First stop band of a dielectric stack of five layers

An infinite stack of period 1 has thicknesses d = 0.15, 0.1, 0.35, 0.35 and 0.05 and permittivities ε = 5, 6, 1, 4 and 6. Let ν be the period over the vacuum wavelength, and λ = (2πν)². At normal incidence −(p u′)′ = λ w u, with p = 1 and w = ε. Bound the edges ν₁ and ν₂ of the first gap.

Bounds are rounded outwards (lower ones down, upper ones up). Percentages come from the printed numbers, and those after “at least” are rounded down.

The edges are the two lowest antiperiodic eigenvalues λⱼ = 1/xⱼ, and by Hadamard's theorem the period's transfer matrix has (2 + tr T)/4 = Π(1 − λxⱼ). A layer with r = d/p, m = wd and φ² = λrm multiplies (u, pu′) by [[cos φ, r sin φ/φ], [−λm sin φ/φ, cos φ]]. The running product T is a power series with exact rational coefficients, shown here cut short and rounded:

through layer | r | m | T₁₁ | T₁₂ | T₂₁ | T₂₂
1 | 0.15 | 0.75 | 1 − 0.05625λ + 0.00052734λ² | 0.15 − 0.0028125λ | −0.75λ + 0.0140625λ² | 1 − 0.05625λ + 0.00052734λ²
2 | 0.1 | 0.6 | 1 − 0.16125λ + 0.0045211λ² | 0.25 − 0.0139375λ | −1.35λ + 0.0763125λ² | 1 − 0.17625λ + 0.0049523λ²
3 | 0.35 | 0.35 | 1 − 0.695λ + 0.051379λ² | 0.6 − 0.098083λ | −1.7λ + 0.22258λ² | 1 − 0.325λ + 0.0230375λ²
4 | 0.35 | 1.4 | 1 − 1.535λ + 0.35815λ² | 0.95 − 0.38742λ | −3.1λ + 1.7264λ² | 1 − 1.41λ + 0.31858λ²
5 | 0.05 | 0.3 | 1 − 1.6975λ + 0.45638λ² | 1 − 0.46517λ | −3.4λ + 2.2109λ² | 1 − 1.7025λ + 0.44611λ²

The full, unrounded product has
(2 + tr T)/4 ≈ 1 − 0.85 λ + 0.2256224 λ² − 0.02344852 λ³ + 0.001294249 λ⁴ − 4.429666×10⁻⁵ λ⁵ + …

The xⱼ are the Green's operator's eigenvalues, all positive, and Newton's identities give its traces sₙ = Σ xⱼⁿ:
s₁ = Σr Σm/4 = 1×3.4/4 = 0.85
s₂ ≈ 0.85 s₁ − 0.2256224 × 2 ≈ 0.2712552
s₃ ≈ 0.85 s₂ − 0.2256224 s₁ + 0.02344852 × 3 ≈ 0.1091334
s₄ ≈ 0.85 s₃ − 0.2256224 s₂ + 0.02344852 s₁ − 0.001294249 × 4 ≈ 0.04631639
s₅ ≈ 0.85 s₄ − 0.2256224 s₃ + 0.02344852 s₂ − 0.001294249 s₁ + 4.429666×10⁻⁵ × 5 ≈ 0.02022790

Since x₁ ≤ s₁, ν₁ ≥ 0.172 (Lyapunov, Krein). The ratio sₙ/sₙ₋₁ bounds x₁ from below, being a weighted mean of the xⱼ. Likewise the roots of (s₃ − xs₂)(s₅ − xs₄) = (s₄ − xs₃)² are Ritz values, and bound x₁ and x₂ from below. From these s₂ to s₅, x² − 0.661488x + 0.0953865 ≈ 0, so x₁ ≥ 0.44908 and x₂ ≥ 0.212. Each leaves less of s₅ for the other: x₁⁵ + x₂⁵ ≤ s₅, with x₂ ≤ x₁, gives x₁ ≤ 0.45639 and x₂ ≤ 0.288. The exact traces confirm all four. Without rounding, in terms of ν = 1/(2π√x), and ending at other traces, against a true gap of about 0.08237 (uncertified, from the roots of 2 + tr T):

last trace | ν₁ | ν₂ | share of the gap proved
1 | ≥ 0.172 | ≥ 0.244 | none
2 | [0.220, 0.282] | ≥ 0.262 | none
3 | [0.230, 0.251] | ≥ 0.267 | 19.4%
4 | [0.2336, 0.2428] | [0.276, 0.566] | 40.3%
5 | [0.2355, 0.2375] | [0.296, 0.346] | 71.0%
6 | [0.23617, 0.23636] | [0.3134, 0.3222] | 93.5%
7 | [0.236234, 0.236251] | [0.3177, 0.3192] | 98.9%
8 | [0.2362397, 0.2362411] | [0.31847, 0.31869] | 99.8%
9 | [0.2362402, 0.2362404] | [0.318585, 0.318619] | 99.97%

Nine traces take 15 ms and forbid 0.2362404 < ν < 0.318585, a band 30% as wide as its central frequency. By their upper bounds, the two edges supply at least 53% and 29% of s₁, and 85% and 14% of s₃. The travel time is Σ√(rm) ≈ 0.335 + 0.245 + 0.350 + 0.700 + 0.122, so Bragg's condition gives ν ≈ 0.285, inside the gap.